Ground state of a quantum tree with five Dirichlet ends

The wires are AB, AC, CD, CE, DF, DG, FI, GH, IJ, IK, AO, BO, BO, FO, GO of length 1. On each, the Hamiltonian is −d²/dx². At an end marked O, ψ = 0. At the vertices A to K, ψ is continuous and its outgoing slopes add up to zero. Bound the lowest level λ₁.

Bounds are rounded outwards (lower ones down, upper ones up), and the tabulated energies are rounded up. Gaps come from the printed bounds.

The total length is 15, and cutting CE, FI, GH, IJ or IK would isolate a part from O, so rearrangement onto an interval with one free end gives λ₁ ≥ π²/900 ≥ 0.0109.

The torsion function w solves −w″ = 1. Its vertex values, named after the vertices, obey Σ(own − neighbour's)/ℓ = Σℓ/2, summed over a vertex's wires, of lengths ℓ:

6A − 2B − 2C = 3
−2A + 6B = 3
−2A + 6C − 2D − 2E = 3
−2C + 6D − 2F − 2G = 3
−2C + 2E = 1
−2D + 6F − 2I = 3
−2D + 6G − 2H = 3
−2G + 2H = 1
−2F + 6I − 2J − 2K = 3
−2I + 2J = 1
−2I + 2K = 1

So (A, B, C, D, E, F, G, H, I, J, K) = (174, 94, 320, 322, 356, 305, 233, 269, 485, 521, 521)/72.

wire | ℓ | w, with x from the first end | maximum | ∫w | ∫w²
AB | 1 | 29/12 − 11x/18 − x²/2 | 29/12 at A | 35/18 | 3.89
AC | 1 | 29/12 + 91x/36 − x²/2 | 40/9 at C | 3.5139 | 12.69
CD | 1 | 40/9 + 19x/36 − x²/2 | 4.584 at x = 19/36 | 109/24 | 20.63
CE | 1 | 40/9 + x − x²/2 | 89/18 at E | 43/9 | 22.85
DF | 1 | 161/36 + 19x/72 − x²/2 | 4.507 at x = 19/72 | 71/16 | 19.70
DG | 1 | 161/36 − 53x/72 − x²/2 | 161/36 at D | 63/16 | 15.63
FI | 1 | 305/72 + 3x − x²/2 | 6.736 at I | 5.5694 | 31.54
GH | 1 | 233/72 + x − x²/2 | 3.736 at H | 3.5694 | 12.76
IJ | 1 | 485/72 + x − x²/2 | 7.236 at J | 7.0694 | 50.00
IK | 1 | 485/72 + x − x²/2 | 7.236 at K | 7.0694 | 50.00
AO | 1 | 29/12 − 23x/12 − x²/2 | 29/12 at A | 31/24 | 2.16
BO | 1 | 47/36 − 29x/36 − x²/2 | 47/36 at B | 0.7361 | 0.69
BO | 1 | 47/36 − 29x/36 − x²/2 | 47/36 at B | 0.7361 | 0.69
FO | 1 | 305/72 − 269x/72 − x²/2 | 4.236 at F | 2.2014 | 6.34
GO | 1 | 233/72 − 197x/72 − x²/2 | 3.236 at G | 1.7014 | 3.77

For a positive function, the least value of −w″/w is a lower bound (Barta), so λ₁ ≥ 1/max w ≥ 0.1381. As a trial state, w gives λ₁ ≤ ∫w/∫w² ≈ 53.10/253.3, at most 0.2097.

Grounding one more vertex (ψ = 0 there) gives a lowest level of at most λ₂. The new torsion function peaks at 41/6 for A, 50/7 for B, 49/8 for C, 5 for D, 6.654 for E, 3.561 for F, 6.378 for G, 6.835 for H, 4.054 for I, 4.345 for J and 4.345 for K. With F grounded it has A = 93/49, B = 111/98, C = 150/49, D = 109/49, E = 349/98, G = 207/98, H = 128/49, I = 5/2, J = 3, K = 3 and peaks at E, so Barta gives λ₂ ≥ 0.280.

With more digits, the energy of w is 53.097/253.33 ≈ 0.2096, and its variance is 15/253.33 − 0.2096² ≈ 0.01528. Temple's bound is 0.2096 − 0.01528/(0.28 − 0.2096), which leaves nothing. Each further step solves −v″ = w and replaces w by v. The table gives its energy and variance, and Temple's bound both with λ₂ ≥ 0.28 and with λ₂ ≥ 0.404, which an exact count of levels proves.

step | upper | variance | lower, with 0.28 | with 0.404 | smaller gap/upper | time so far
1 | 0.2097 | 0.01528 | no bound | 0.1310 | 38% | <1 ms
2 | 0.19232 | 0.000903 | 0.1820 | 0.1880 | 2.2% | 2 ms
3 | 0.189251 | 0.000184 | 0.18722 | 0.18839 | 0.45% | 4 ms
4 | 0.18859 | 4.0×10⁻⁵ | 0.18815 | 0.18840 | 0.10% | 6 ms